Anisotropic two-photon Rabi model with a Stark term and a Kerr term: second level of a sector

A doublet (σz = ±1, σ₊ = σ₋† = |↑⟩⟨↓|) couples to an untruncated oscillator a. In units of a's quantum,
H = a†a + σz − 0.25σz a†a + 0.1a†²a² + 0.3(a²σ₊ + a†²σ₋) + 0.2(a†²σ₊ + a²σ₋).
Enclose the second-lowest eigenvalue E among the states that H connects to |0,↓⟩ (no quanta).

Bounds are rounded outwards (lower ones down, upper ones up). Gaps and percentage errors come from the printed numbers.

a²σ₊ annihilates |0,↓⟩, and a†²σ₊ and a†²σ₋ alternately generate |0,↓⟩, |2,↑⟩, |4,↓⟩, |6,↑⟩, |8,↓⟩, …. In this chain d(n) = ⟨n|H|n⟩ and β(n) = ⟨n−1|H|n⟩², counting sites from 0.
|4j,↓⟩: d(2j) = 4j − 1 + 0.25(4j) + 0.1(4j)(4j−1) = 1.6j² + 4.6j − 1, β(2j) = 0.09(4j)(4j−1).
|4j+2,↑⟩: d(2j+1) = (4j+2) + 1 − 0.25(4j+2) + 0.1(4j+2)(4j+1) = 1.6j² + 4.2j + 2.7, β(2j+1) = 0.04(4j+2)(4j+1).
Thus d = −1, 2.7, 5.2, 8.5, 14.6, 17.5, 27.2, 29.7, … and β = 0, 0.08, 1.08, 1.2, 5.04, 3.6, 11.88, 7.28, ….

For any weight q > 0, a link can lower the energy by at most qψ(n)² + (β/q)ψ(n−1)², by a completed square. So H ≥ diag R, with R(n) = d(n) − q(n) − β(n+1)/q(n+1) and q(0) = 0. For the tail, q(2j) = 1.25(4j) and q(2j+1) = 0.8(4j+2) give
R(2j) = 1.6j² + 4.6j − 1 − 1.25(4j) − 0.05(4j+1) = 1.6j² − 0.6j − 1.05,
R(2j+1) = 1.6j² + 4.2j + 2.7 − 0.8(4j+2) − 0.072(4j+3) = 1.6j² + 0.712j + 0.884.
Beyond site 4, R(n) ≥ R(5) = 8.708 ≥ x = 2.319, so there the pivots of H − x, eliminated inwards by p(n) = d(n) − x − β(n+1)/p(n+1), are at least q(n). From q(5) = 8, rounding down:
p(4): 12.281 − 3.6/8 → 11.831
p(3): 6.181 − 5.04/11.831 → 5.755
p(2): 2.881 − 1.2/5.755 → 2.672
p(1): 0.381 − 1.08/2.672 → −0.024
p(0): −3.319 + 0.08/0.024 → 0.014
With one negative pivot, Sylvester's law of inertia allows at most one level below x, so E ≥ 2.319.

Cutting the chain after site 4 can only raise each level (Ritz). At x = 2.321, rounding up:
p(4): 12.279 → 12.279
p(3): 6.179 − 5.04/12.279 → 5.769
p(2): 2.879 − 1.2/5.769 → 2.671
p(1): 0.379 − 1.08/2.671 → −0.025
p(0): −3.321 + 0.08/0.025 → −0.121
Two are negative, so E < 2.321.

Likewise, with more digits and enough sites to converge, for levels 1 to 3:
level | uncoupled | lower | upper
1 | −1 | −1.0226 | −1.0225
2 | 2.7 | 2.3198 | 2.3199
3 | 5.2 | 5.1979 | 5.1980
Levels 2 and 3 stay at least 2.87 apart.

Levels 1 to 3 have the mean spacing D ≈ 3.11. Each row is a separate certificate, whose pivots keep more digits than the worked ones.
last site kept | lower (pivots) | upper (chain cut there) | gap/D | time
1 | −0.05 (tail) | 2.73 | 0.89 | 3 ms
2 | 2.314 | 2.346 | 0.010 | 4 ms
3 | 2.3194 | 2.3218 | 7.7e-4 | 3 ms
4 | 2.319846 | 2.319920 | 2.4e-5 | 3 ms
5 | 2.3198797 | 2.3198820 | 7.4e-7 | 5 ms
6 | 2.319880614 | 2.319880650 | 1.2e-8 | 3 ms
(tail): set by the least R further out.

The uncertified eigenvector's largest weights are 86% on |2,↑⟩ and 13% on |4,↓⟩, with ⟨a†a⟩ ≈ 2.27 and ⟨σz⟩ ≈ 0.727. Second-order perturbation theory about site 1 gives 2.7 + 0.08/3.7 − 1.08/2.5 ≈ 2.2896, which is too low by 0.97% of D.